Glauber dynamics of the Ising antiferromagnet in a field on the square–octagon lattice

Every site of the square–octagon lattice (each site has 2 square bonds and 1 linking bond) has a spin + or −. A configuration's weight has a factor 3/5 per square bond with equal spins, 4/5 per linking bond with equal spins and 2 per +. At rate 1 each site is redrawn given the rest. Bound the generator's least nonzero decay rate Δ, for all large periodic systems whose sides are multiples of 6 cells.

All bounds and ranges are rounded outwards (lower limits down, upper ones up). The percentage width comes from the printed bounds.

Dobrushin's bound. A one-site difference between two coupled copies heals at rate 1. It spreads to a neighbour no faster than its influence, the total variation by which it changes that neighbour's law. So Δ ≥ 1 − Σ influence. Throughout, outside neighbours are treated as independent, even if shared or adjacent, which only adds cases. A site's law, as one neighbour (the partner) changes, with one row for each value of its odds:
other neighbours | odds +:− without the partner | P(+) if the partner is +, − | influence
square bond:
square +, linking + | 24:25 | 72/197, 8/13 | 640/2561
square +, linking − | 3:2 | 9/19, 5/7 | 32/133
square −, linking + | 8:3 | 8/13, 40/49 | 128/637
square −, linking − | 25:6 | 5/7, 125/143 | 160/1001
linking bond:
square ++ | 18:25 | 72/197, 9/19 | 405/3743
square +− | 2:1 | 8/13, 5/7 | 9/91
square −− | 50:9 | 40/49, 125/143 | 405/7007
With the largest influences rounded up, 1 − (2·1/4 + 1·0.1083) gives Δ ≥ 0.3917.

Pairs. Minus the generator is a sum H of projectors hₓ = 1 − (conditional average over site x), which commute unless adjacent, so H² ≥ H + Σ{h,h′} over bonds. Also {h,h′} ≥ −c(h + h′), with c the two sites' maximal correlation given the rest. The largest distinct values:
bond | their odds without each other | joint weights | c²
square | 24:25, 24:25 | [[576,1000], [1000,625]] | 640000²/(1576·1625·1576·1625) = 0.0625
linking | 18:25, 18:25 | [[648,1125], [1125,1250]] | 455625²/(1773·2375·1773·2375) = 0.01171
So the largest c on each bond equals the largest influence, and this gains nothing on Dobrushin.

The coefficient of h may depend on the other sites, which h leaves alone. An exact check shows {h,h′} + ah + a′h′ ≥ 0 with these a, listed by the site's odds without its partner, for partner +, −:
square bond: 24:25 → 0.23, 0.28; 25:6 → 0.15, 0.24; 3:2 → 0.22, 0.29; 8:3 → 0.19, 0.25
linking bond: 18:25 → 0.1, 0.12; 50:9 → 0.06, 0.08; 2:1 → 0.1, 0.12
Over its bonds, a site's a add up to 2·0.23 + 0.1 = 0.56 amid square ++, linking +; 0.28 + 0.19 + 0.1 = 0.57 amid square +−, linking +; 2·0.22 + 0.12 = 0.56 amid square ++, linking −; 0.15 + 0.29 + 0.12 = 0.56 amid square +−, linking −; 2·0.25 + 0.06 = 0.56 amid square −−, linking +; 2·0.24 + 0.08 = 0.56 amid square −−, linking −. The largest possible sum is 0.57, so Δ ≥ 0.43.

Clusters. A semidefinite program shares the products in H² among the bonds and the connected sets of k sites, so that each set's Σb{h,h′} + Σah is ≥ 0 for every boundary. Then Δ ≥ 1 − Σa, summed over the sets that contain a site.
k | shapes | boundary cases | Δ ≥ (each a constant) | Δ ≥ (each a depends on the neighbours) | unknowns in the latter | seconds
2 | 2 | 16 | 0.3919 | 0.451 | 14 | 0.02
3 | 2 | 60 | 0.420 | 0.457 | 55 | 0.1
4 | 5 | 157 | 0.443 | 0.461 | 120 | 1
5 | 6 | 452 | 0.454 | 0.462 | 254 | 20
Without the positive products of non-neighbours, k = 5 gives 0.457.

Upper bound. Δ ≤ ⟨H²⟩/⟨H⟩ for any test function. Take Σεₓuₓ, with u = 1, −1 on +, − and ε alternating in sign. With dₓ = hₓuₓ, the ratio is 1 + 2Σ_bonds Re(ε*ε′)⟨dd′⟩/Σ_sites |ε|²⟨d²⟩. Each average lies between its extremes over all boundary conditions of a surrounding patch:
patch | ⟨d²⟩ | ⟨dd′⟩ square | ⟨dd′⟩ linking | Δ ≤
6 sites (0.01 s) | 0.811 to 0.882 | 0.176 to 0.199 | 0.07 to 0.0939 | 0.522
10 sites (0.01 s) | 0.827 to 0.862 | 0.179 to 0.193 | 0.0761 to 0.084 | 0.497
14 sites (0.02 s) | 0.837 to 0.858 | 0.183 to 0.189 | 0.0776 to 0.0821 | 0.483
20 sites (0.6 s) | 0.843 to 0.854 | 0.184 to 0.188 | 0.0788 to 0.0814 | 0.477
Per cell, the last is 1 + (−8·0.184 − 4·0.0788)/(4·0.854). So 0.462 ≤ Δ ≤ 0.477, a width of 3.1% of the upper bound.